The magnetization curve of the spin-3/2 Heisenberg chain

Each site n ∈ ℤ has a spin Sₙ of length 3/2 (ħ = 1), and

H = H₀ − h Sᶻ_total, with H₀ = Σₙ Sₙ·Sₙ₊₁.

Bound M, the ground state's Sᶻ per site, for h ≥ 0.

Bounds on energies, M and h are rounded outwards (lower ones down, upper ones up). Widths come from the printed bounds.

Let e(h) be the ground-state energy per site. At h = 3.5, the translates of

K = 0.25 S₁·S₂ + 0.5 S₂·S₃ + 0.25 S₃·S₄ − 0.4 Sᶻ₁ − 1.35 Sᶻ₂ − 1.35 Sᶻ₃ − 0.4 Sᶻ₄

add up to H. The lowest sectors of K begin at −3.907 for total Sᶻ = 1 (40 states), −4.079 for 2 (31), −4.143 for 3 (20) and −4.054 for 4 (10). So e(3.5) ≥ −4.143.

Below, L ≤ e comes in the same way from clusters of up to six spins, with optimized weights. These are separate certificates, which are not printed, and L(3.5) = −4.076 improves on the bound from K. A matrix-product state with ⟨H₀⟩ ≤ ε and magnetization m (both rounded safely) gives e ≤ U = ε − hm, rounded up. Reversing all spins shows that M ≥ 0 for h > 0. A ground state at h is a trial state at h′, so (h′ − h)M ≤ U(h) − L(h′), and the best h′ on each side gives the last column. A cluster certificate proves M = 1.5 for h > 6.001.

h | ε | m | U | L | proved M
0 | −2.8278 | 0 | −2.8278 | −2.899 | within ±0.14
0.5 | −2.809 | 0.0643 | −2.8411 | −2.908 | 0 to 0.23
1 | −2.7324 | 0.1655 | −2.8979 | −2.965 | 0 to 0.34
1.5 | −2.5934 | 0.2766 | −3.0083 | −3.067 | 0.10 to 0.45
2 | −2.3904 | 0.3925 | −3.1754 | −3.23 | 0.21 to 0.56
2.5 | −2.1213 | 0.512 | −3.4013 | −3.455 | 0.34 to 0.67
3 | −1.7844 | 0.6345 | −3.6879 | −3.735 | 0.46 to 0.78
3.5 | −1.3791 | 0.7592 | −4.0363 | −4.076 | 0.60 to 0.90
4 | −0.9045 | 0.8857 | −4.4473 | −4.485 | 0.74 to 1.03
4.5 | −0.3561 | 1.0147 | −4.9222 | −4.959 | 0.87 to 1.14
5 | 0.2694 | 1.1464 | −5.4626 | −5.492 | 1.00 to 1.25
5.5 | 0.9738 | 1.2805 | −6.0689 | −6.086 | 1.15 to 1.37
6 | 2.25001 | 1.5 | −6.74999 | −6.75001 | 1.32 to 1.5
6.5 | 2.25 | 1.5 | −7.5 | −7.5 | 1.5

The trial magnetization rises at every step of this grid until it saturates.

At h = 3, the rows 2.5 and 3.5 give (−3.455 + 3.6879)/0.5 ≤ M ≤ (−3.6879 + 4.076)/0.5. That interval depends on the cluster as follows.

cluster | L(2.5) | L(3.5) | M(3) | width, as a part of saturation | time
S₁S₂ | −4.00001 | −4.50001 | 0 to 1.5 | 100% | 0.02 s
S₁S₂S₃ | −3.639 | −4.216 | 0.09 to 1.06 | 65% | 0.03 s
S₁…S₄ | −3.528 | −4.143 | 0.31 to 0.92 | 41% | 0.08 s
S₁…S₅ | −3.481 | −4.099 | 0.41 to 0.83 | 28% | 0.4 s
up to 6 spins | −3.455 | −4.076 | 0.46 to 0.78 | 21% | 1 s

The rounded table can't prove an exactly flat plateau, but it limits how wide one can be. A state of magnetization M has ⟨H₀⟩ ≥ L + hM for every row of the first table. To be a ground state it must lie at or below every trial energy, which is possible only between the fields listed here for chosen values of M.

M | ⟨H₀⟩ ≥ | lowest h | highest h
0 | −2.899 | 0 | (−2.7324 + 2.899)/0.1655 ≤ 1.01
1/2 | −2.205 | (−2.205 + 2.5934)/(0.5 − 0.2766) ≥ 1.73 | (−1.7844 + 2.205)/(0.6345 − 0.5) ≤ 3.13
1 | −0.459 | (−0.459 + 0.9045)/(1 − 0.8857) ≥ 3.89 | (0.2694 + 0.459)/(1.1464 − 1) ≤ 4.98